Consistent marginals for the spin-½ XXZ chain of linked triangles

Each cell n ∈ ℤ has spins aₙ, bₙ and cₙ of length ½ (ħ = 1), and

H = Σₙ [aˣₙbˣₙ + aʸₙbʸₙ + bˣₙcˣₙ + bʸₙcʸₙ + aˣₙcˣₙ + aʸₙcʸₙ + 1.5 (aᶻₙbᶻₙ + bᶻₙcᶻₙ + aᶻₙcᶻₙ) + 0.5 (cˣₙaˣₙ₊₁ + cʸₙaʸₙ₊₁) + 0.75 cᶻₙaᶻₙ₊₁].

Bound the ground-state energy per cell, e, by requiring a cluster's density matrix to look translation invariant.

Gaps and percentages come from the printed, rounded numbers, unless stated otherwise.

On the consecutive sites a₁, b₁, c₁, a₂, b₂, c₂ (written a₁…c₂), sharing each term equally among its copies gives

K = (1/2) (aˣ₁bˣ₁ + aʸ₁bʸ₁ + aˣ₂bˣ₂ + aʸ₂bʸ₂ + bˣ₁cˣ₁ + bʸ₁cʸ₁ + bˣ₂cˣ₂ + bʸ₂cʸ₂ + aˣ₁cˣ₁ + aʸ₁cʸ₁ + aˣ₂cˣ₂ + aʸ₂cʸ₂ + cˣ₁aˣ₂ + cʸ₁aʸ₂) + (3/4) (aᶻ₁bᶻ₁ + aᶻ₂bᶻ₂ + bᶻ₁cᶻ₁ + bᶻ₂cᶻ₂ + aᶻ₁cᶻ₁ + aᶻ₂cᶻ₂ + cᶻ₁aᶻ₂),

whose translates add up to H. The sectors of K begin at −1.3125 for total Sᶻ = 0 (20 states), −1.026 for ±1 (15), −0.1875 for ±2 (6) and 1.3125 for ±3 (1). So e ≥ −1.3125 (bounds are verified and rounded outwards). Averaged over translations, the true state has the same reduced density matrix (marginal) on a₁b₁c₁ and a₂b₂c₂, and minimizing ⟨K⟩ under that condition raises the bound to −1.163. To see what matters, each row below requires one more operator to have the same mean on all its copies in the cluster. Each was picked for its gain and simplicity, from up to 13 tried at that step.

operator | copies' means in the previous optimal density matrix | e ≥ | part of the full gain so far
aˣₙbˣₙ + aʸₙbʸₙ | −0.50, 0.00 | −1.182 | 87%
bˣₙcˣₙ + bʸₙcʸₙ | −0.11, −0.44 | −1.166 | 98%

The multipliers of these conditions add terms that cancel between translates. Rounded, they give the certificate

K′ = 0.35 (aˣ₁bˣ₁ + aʸ₁bʸ₁) + 0.65 (aˣ₂bˣ₂ + aʸ₂bʸ₂) + 0.65 (bˣ₁cˣ₁ + bʸ₁cʸ₁) + 0.35 (bˣ₂cˣ₂ + bʸ₂cʸ₂) + 0.5 (aˣ₁cˣ₁ + aʸ₁cʸ₁) + 0.5 (aˣ₂cˣ₂ + aʸ₂cʸ₂) + 0.75 aᶻ₁bᶻ₁ + 0.75 aᶻ₂bᶻ₂ + 0.75 bᶻ₁cᶻ₁ + 0.75 bᶻ₂cᶻ₂ + 0.75 aᶻ₁cᶻ₁ + 0.75 aᶻ₂cᶻ₂ + 0.5 (cˣ₁aˣ₂ + cʸ₁aʸ₂) + 0.75 cᶻ₁aᶻ₂.

The sectors of K′ begin at −1.1731 for total Sᶻ = 0, −1.103 for ±1, −0.237 for ±2 and 1.3125 for ±3. So e ≥ −1.174. The last row's −1.166 uses the multipliers before rounding, and the full −1.163 uses all the conditions, in separate certificates.

On a₁…a₃, equal shares give −1.1777, and equal marginals on a₁…a₂ and a₂…a₃ give −1.1416.

operator | copies' means in the previous optimal density matrix | e ≥ | part of the full gain so far | lost if only this row is dropped (from unrounded values)
aˣₙbˣₙ + aʸₙbʸₙ | −0.50, −0.22 | −1.1603 | 48% | 18%
cᶻₙaᶻₙ₊₁ | −0.14, −0.22 | −1.1472 | 84% | 12%
cˣₙaˣₙ₊₁ + cʸₙaʸₙ₊₁ | −0.295, −0.369 | −1.1437 | 94% | 14%
aᶻₙbᶻₙ | −0.145, −0.126 | −1.1429 | 96% | 2%
aˣₙcˣₙ + aʸₙcʸₙ | −0.12, 0.03 | −1.1425 | 98% | 2%
aˣₙaˣₙ₊₁ + aʸₙaʸₙ₊₁ | −0.027, −0.008 | −1.1421 | 99% | 0.9%

Rounded, the multipliers of these conditions give

K″ = 0.3 (aˣ₁bˣ₁ + aʸ₁bʸ₁) + 0.7 (aˣ₂bˣ₂ + aʸ₂bʸ₂) + 0.5 (bˣ₁cˣ₁ + bʸ₁cʸ₁) + 0.5 (bˣ₂cˣ₂ + bʸ₂cʸ₂) + 0.4 (aˣ₁cˣ₁ + aʸ₁cʸ₁) + 0.6 (aˣ₂cˣ₂ + aʸ₂cʸ₂) + 0.7 aᶻ₁bᶻ₁ + 0.8 aᶻ₂bᶻ₂ + 0.75 bᶻ₁cᶻ₁ + 0.75 bᶻ₂cᶻ₂ + 0.75 aᶻ₁cᶻ₁ + 0.75 aᶻ₂cᶻ₂ + 0.4 (cˣ₁aˣ₂ + cʸ₁aʸ₂) + 0.1 (cˣ₂aˣ₃ + cʸ₂aʸ₃) + 0.6 cᶻ₁aᶻ₂ + 0.15 cᶻ₂aᶻ₃.

The multiplier of aˣₙaˣₙ₊₁ + aʸₙaʸₙ₊₁ rounds to zero. The sectors of K″ begin at −1.143504 for total Sᶻ = ±½, −1.003 for ±3/2, −0.139 for ±5/2 and 1.3125 for ±7/2. So e ≥ −1.1436. The last row's −1.1421 uses the multipliers before rounding, and the full −1.1416 uses all the conditions, in separate certificates.

Matrix-product states of bond dimension χ give e ≤ −1.102 (χ = 2), −1.118 (χ = 4), −1.1226 (χ = 8), −1.1227 (χ = 16) and −1.1228 (χ = 32). The best product state found has −0.6534, so the correlation energy is about 0.4694. The table's three lower bounds impose no condition, equal means for the terms of H, and equal marginals. The gap from the third to −1.1228 is given relative to the correlation energy.

best cluster tried of each length | states | no condition | terms of H | marginals | gap | time
a₁…a₂ | 16 | −1.3125 | −1.3125 | −1.3125 | 40% | 0.02 s
c₁…a₃ | 32 | −1.163 | −1.163 | −1.163 | 8.6% | 0.03 s
a₁…c₂ | 64 | −1.3125 | −1.163 | −1.163 | 8.6% | 0.04 s
a₁…a₃ | 128 | −1.1777 | −1.1422 | −1.1416 | 4.0% | 0.08 s
a₁…b₃ | 256 | −1.331 | −1.1421 | −1.138 | 3.2% | 0.2 s
b₁…a₄ | 512 | −1.409 | −1.138 | −1.133 | 2.2% | 0.6 s
a₁…a₄ | 1024 | −1.186 | −1.134 | −1.1314 | 1.8% | 5 s

Hence −1.1314 ≤ e ≤ −1.1228. The lower bound comes from the marginals on a₁…a₄, by a separate certificate that is not printed. On a₁…a₄, operators outside H close 23% of the gap left at −1.134.

uncertified mean | optimum on 6 spins | on 10 | trial state
aˣₙbˣₙ + aʸₙbʸₙ | −0.242 | −0.259 | −0.248
bˣₙcˣₙ + bʸₙcʸₙ | −0.242 | −0.253 | −0.248
aˣₙcˣₙ + aʸₙcʸₙ | −0.004 | 0.028 | 0.013
aᶻₙbᶻₙ | −0.124 | −0.133 | −0.127
bᶻₙcᶻₙ | −0.124 | −0.130 | −0.127
aᶻₙcᶻₙ | 0.0001 | 0.016 | 0.008
cˣₙaˣₙ₊₁ + cʸₙaʸₙ₊₁ | −0.341 | −0.310 | −0.301
cᶻₙaᶻₙ₊₁ | −0.177 | −0.164 | −0.161

The optimum has entropy under 0.01 bits on a₁…c₂ but 1.90 on a₁b₁c₁, a drop that no translation-invariant state can have. On a₁…a₄ the drop is 0.95 bits.

With coefficient g on O = cᶻₙaᶻₙ₊₁, equal marginals within b₁…a₄ and freshly optimized trial states with χ ≤ 16 give:

g | e ≥ | e ≤ | product state | gap | ⟨O⟩ at the optimum | in the trial state
0.375 | −1.0731 | −1.0648 | −0.5893 | 1.7% | −0.154 | −0.148
0.75 | −1.133 | −1.1227 | −0.6534 | 2.2% | −0.165 | −0.161
1.125 | −1.197 | −1.185 | −0.736 | 2.7% | −0.174 | −0.172
1.5 | −1.264 | −1.251 | −0.821 | 3.0% | −0.183 | −0.181
2.25 | −1.406 | −1.393 | −0.996 | 3.3% | −0.197 | −0.196